Cutting cycl[3.3.3]azine into fragments: lower bounds in the Hubbard model

The molecule is C₁₂H₉N, with the SMILES C1=CC2=CC=CC3=CC=CC(=C1)N23. Its 13 heavy atoms, numbered in that order, have one π orbital each, and the 15 bonds are 1–2–…–12, 1–12, 3–13, 7–13 and 11–13. The Hamiltonian is H = −t Σ hᵢⱼ + Σ εᵢnᵢ + U Σ nᵢ↑nᵢ↓, where hᵢⱼ = Σσ (c†ᵢσ cⱼσ + h.c.) hops along a bond. Here t = 1 and U = 2, so energies are in units of t. The site energy εᵢ is −2.5 on nitrogen 13, and 0 elsewhere.

We bound E₀, the lowest energy of this finite lattice model with 14 π electrons, using interacting pieces of at most six atoms.

Bounds are rounded outwards (lower ones down, upper ones up), unless marked “about”. Gaps and percentages come from the printed numbers.

From above, the best determinant found gives −13.502 and a matrix-product state of bond dimension 200 gives E₀ ≤ −14.249, with a hopping energy of −16.6. For a lower bound, put xᵢ = nᵢ − 1 and qᵢ = xᵢ²/2. Since Σxᵢ = 1, the on-site terms equal 2Σqᵢ − 2.5x₁₃ − 1.5, and any multiple μ(Σxᵢ − 1) can be subtracted. If H is cut into pieces, E₀ is at least the sum of their lowest eigenvalues, each taken over all electron numbers N and spins S (Anderson's bound).

Start with the hexagons. Each term is shared equally among those of the three pieces that contain it. Here μ = 0.6, which leaves a constant of −0.9. Like pieces share a row.

piece | how many | N, S | energy ≥
−(h₁₂ + h₁,₁₂ + h₂₃ + h₁₁,₁₂) − 0.5(h₃,₁₃ + h₁₁,₁₃) + 2(q₁ + q₂ + q₁₂) + q₃ + q₁₁ + (2/3)q₁₃ − 0.6(x₁ + x₂ + x₁₂) − 0.3(x₃ + x₁₁) − (31/30)x₁₃ | 3 | 7, 1/2 | −5.000

So E₀ ≥ −0.9 − 3×5.000 = −15.900.

The next table tunes the shares, then adds a free-electron piece that spans the whole graph (its minimum is −Σ|one-electron levels|), and then lets overlapping pieces trade terms Sᵢ·Sⱼ, xᵢxⱼ and longer hops that cancel in the sum. Each entry has its own tuned μ.

pieces | how many | atoms in each | equal | tuned | free piece | trades | gap/hopping energy | seconds
bonds | 15 | 2 | −24.23 | −24.13 | −17.87 | −17.87 | 22% | 0.7
stars (an atom and its neighbours) | 13 | 3–4 | −17.55 | −16.47 | −16.07 | −15.76 | 9.1% | 1.9
connected triples | 21 | 3 | −18.89 | −17.70 | −16.37 | −16.08 | 11% | 1.7
hexagons | 3 | 6 | −15.81 | −15.81 | −15.44 | −15.07 | 4.9% | 3.1
connected sets of four | 34 | 4 | −18.54 | −16.21 | −15.85 | −15.22 | 5.8% | 5.0
bonds with all their neighbours | 15 | 4–6 | −17.63 | −16.03 | −15.77 | −14.96 | 4.3% | 13

For the bonds with all their neighbours, the three steps remove 47%, 8% and 24% of the equal shares' gap. Without the free piece, the tuned bonds do worse than simply dropping U, which gives about −21.27.

Here is a whole certificate on the hexagons, with the shares from the column “trades” rounded. Here μ = 0.45, which leaves a constant of −1.05. Copies are images under the symmetries of H. A piece's slack is its mean in the symmetry-averaged trial state less its bound.

piece | copies | N, S | energy ≥ | slack
−0.98(h₁₂ + h₁,₁₂) − 0.03(h₁₃ + h₁,₁₁) − 0.01(h₁,₁₃ + h₂,₁₂) − 0.57(h₂₃ + h₁₁,₁₂) − 0.17(h₂,₁₁ + h₃,₁₂) + 0.15(h₂,₁₃ + h₁₂,₁₃) + 0.24h₃,₁₁ − 0.13(h₃,₁₃ + h₁₁,₁₃) + 2(q₁ + q₂ + q₁₂) + q₃ + q₁₁ + (2/3)q₁₃ − 0.46(x₁ + x₂ + x₁₂) − 0.11(x₃ + x₁₁) − 0.37x₁₃ | 3 | 7, 1/2 | −2.625 | 0.201
−0.02(h₁₂ + h₁,₁₂ + h₄₅ + h₅₆ + h₈₉ + h₉,₁₀) + 0.03(h₁₃ + h₁,₁₁ + h₃₅ + h₅₇ + h₇₉ + h₉,₁₁) + 0.01(h₁,₁₃ + h₂,₁₂ + h₄₆ + h₅,₁₃ + h₈,₁₀ + h₉,₁₃) − 0.43(h₂₃ + h₃₄ + h₆₇ + h₇₈ + h₁₀,₁₁ + h₁₁,₁₂) + 0.17(h₂,₁₁ + h₃₆ + h₃,₁₂ + h₄₇ + h₇,₁₀ + h₈,₁₁) − 0.15(h₂,₁₃ + h₄,₁₃ + h₆,₁₃ + h₈,₁₃ + h₁₀,₁₃ + h₁₂,₁₃) − 0.24(h₃₇ + h₃,₁₁ + h₇,₁₁) − 0.74(h₃,₁₃ + h₇,₁₃ + h₁₁,₁₃) + 0.01(x₁ + x₂ + x₄ + x₅ + x₆ + x₈ + x₉ + x₁₀ + x₁₂) − 0.23(x₃ + x₇ + x₁₁) − 1.84x₁₃ | 1 | free | −6.167 | 0.240

So E₀ ≥ −1.05 − 3×2.625 − 6.167 = −15.092. The slacks of all copies add up to 0.843, which is this certificate's gap, and 72% of that lies in the piece on {1, 2, 3, 11, 12, 13} and its images. The best entry in the table of all the cuts gives −14.96 ≤ E₀ ≤ −14.249.